Free energy of a sixteen-vertex model on the square lattice

Each edge of the infinite square lattice is empty (0) or carries a bond (1). A vertex has Boltzmann weight 1 with no bond or two bonds in line; 2 with two bonds at a right angle, three bonds or four bonds; and is otherwise forbidden. Bound κ = lim Z^(1/N), where Z sums these weights on a rectangle of N vertices, with the outgoing edges free. The free energy per vertex is −kT ln κ.

Bounds are rounded outwards (lower ones down, upper ones up). Gaps and percentages come from the printed numbers.

Let λₙ and μₙ be the growth factors of Z per row on an open strip and on a cylinder, with rows of n vertices. Building Z column by column instead uses a matrix S that is symmetric, because the weights are mirror symmetric. Rayleigh's principle for S, with half of a strip as trial vector, gives κ^(n−m) ≥ λₙ/λₘ for even m < n, and tr Sⁿ gives κⁿ ≤ μₙ for even n (Calkin–Wilf).

Each growth factor is the top eigenvalue of a transfer matrix T, in which a row stands for the n edges that lead to the next. Rows equivalent under spatial symmetry form one class. Entry (i, j) sums the weights of all rows of class j that can follow one of class i. Rows that are forbidden, or that nothing can follow, are left out.

With no vertices a row is one free edge, so λ₀ = 2.
Strip of 1, on 0, 1: T = [2 6; 6 7], so λ₁ = 11.
Strip of 2, on 00, 01, 11: T = [2 12 20; 6 27 22; 20 44 25] has the characteristic factor x³ − 54x² − 661x + 2626, so λ₂ ≈ 63.726.
Cylinder of 2, joined both ways round, on 00, 01, 11: T = [2 4 12; 2 15 12; 12 24 13] has the characteristic factor x³ − 30x² − 189x + 1298, so μ₂ ≈ 34.398.
Strip of 3, on 000, 001, 010, 011, 101, 111: T = [2 12 6 40 20 64; 6 27 20 86 22 72; 6 40 7 44 64 68; 20 86 22 93 72 78; 20 44 64 144 25 80; 64 144 68 156 80 89] maps (4, 6, 6, 9, 9, 13) to (1488, 2214, 2162, 3227, 3289, 4809), so 3227/9 ≤ λ₃ ≤ 1488/4. Numerically, λ₃ ≈ 365.17.
Cylinder of 3, on 000, 001, 011, 111: T = [2 6 36 32; 2 27 56 36; 12 56 85 40; 32 108 120 45] maps (9, 13, 19, 28) to (1676, 2441, 3571, 5232), so 1676/9 ≤ μ₃ ≤ 3571/19. Numerically, μ₃ ≈ 187.51.
Strip of 4, on 0000, 0001, 0010, 0011, 0101, 0110, 0111, 1001, 1011, 1111: T = [2 12 12 40 40 20 128 20 128 208; 6 27 40 86 86 64 280 22 144 232; 6 40 27 86 86 22 140 64 276 224; 20 86 86 233 140 68 302 72 310 256; 20 86 86 140 233 72 304 72 310 248; 20 128 44 136 144 25 156 208 448 244; 64 280 140 302 304 78 333 232 504 278; 20 44 128 144 144 208 464 25 160 260; 64 144 276 310 310 224 504 80 349 284; 208 464 448 512 496 244 556 260 568 317] maps (4, 6, 6, 9, 9, 9, 13, 9, 13, 19) to (8512, 12668, 12412, 18549, 18459, 18217, 27183, 18853, 27577, 40547), so 18217/9 ≤ λ₄ ≤ 40547/19. Numerically, λ₄ ≈ 2097.3.
Cylinder of 4, on 0000, 0001, 0011, 0101, 0111, 1111: T = [2 8 48 24 128 112; 2 39 88 44 220 120; 12 88 197 72 320 132; 12 88 144 125 320 128; 32 220 320 160 437 144; 112 480 528 256 576 161] maps (9, 13, 19, 19, 28, 41) to (9666, 14113, 20735, 20571, 30408, 44873), so 9666/9 ≤ μ₄ ≤ 44873/41. Numerically, μ₄ ≈ 1088.4.

Each eigenvalue lies between a Rayleigh quotient and the largest ratio (Tv)ᵢ/vᵢ of a positive vector (Collatz–Wielandt), and what follows uses those enclosures unrounded, or the exact values. The table skips some odd n, takes the best m, and gives the least gap so far in ln κ over the estimated entropy, Δ ≈ 1.12 per vertex.
n | m | κ ≥ | κ ≤ | gap/Δ | time
1 | 0 | 5.5000 | – | – | <0.01 s
2 | 0 | 5.6447 | 5.8650 | 3.4% | <0.01 s
3 | 2 | 5.7303 | – | 2.1% | <0.01 s
4 | 2 | 5.7367 | 5.7438 | 0.11% | <0.01 s
5 | 4 | 5.7405 | – | 0.051% | <0.01 s
6 | 4 | 5.74084 | 5.74111 | 0.0042% | <0.01 s
8 | 6 | 5.741019 | 5.741031 | 0.00019% | <0.01 s
10 | 8 | 5.74102714 | 5.74102757 | 6.7×10⁻⁶% | 0.01 s
12 | 10 | 5.741027464 | 5.741027482 | 2.8×10⁻⁷% | 0.05 s

Parity matters here: λ₂/λ₁ = 5.793 exceeds κ and μ₃^(1/3) = 5.724 is below κ. In ln κ, the row n = 4 lies 0.067% of Δ below the best lower bound and 0.043% above the best upper one, whereas the naive λ₄^(1/4) = 6.767 lies 15% above the upper.

Altogether 1.7476381950 ≤ ln κ ≤ 1.7476381982. Averaging each vertex weight independently, like Pauling, gives κ ≈ 4 × 21/16 = 5.2500, whose logarithm lies 8.0% of Δ below the lower bound.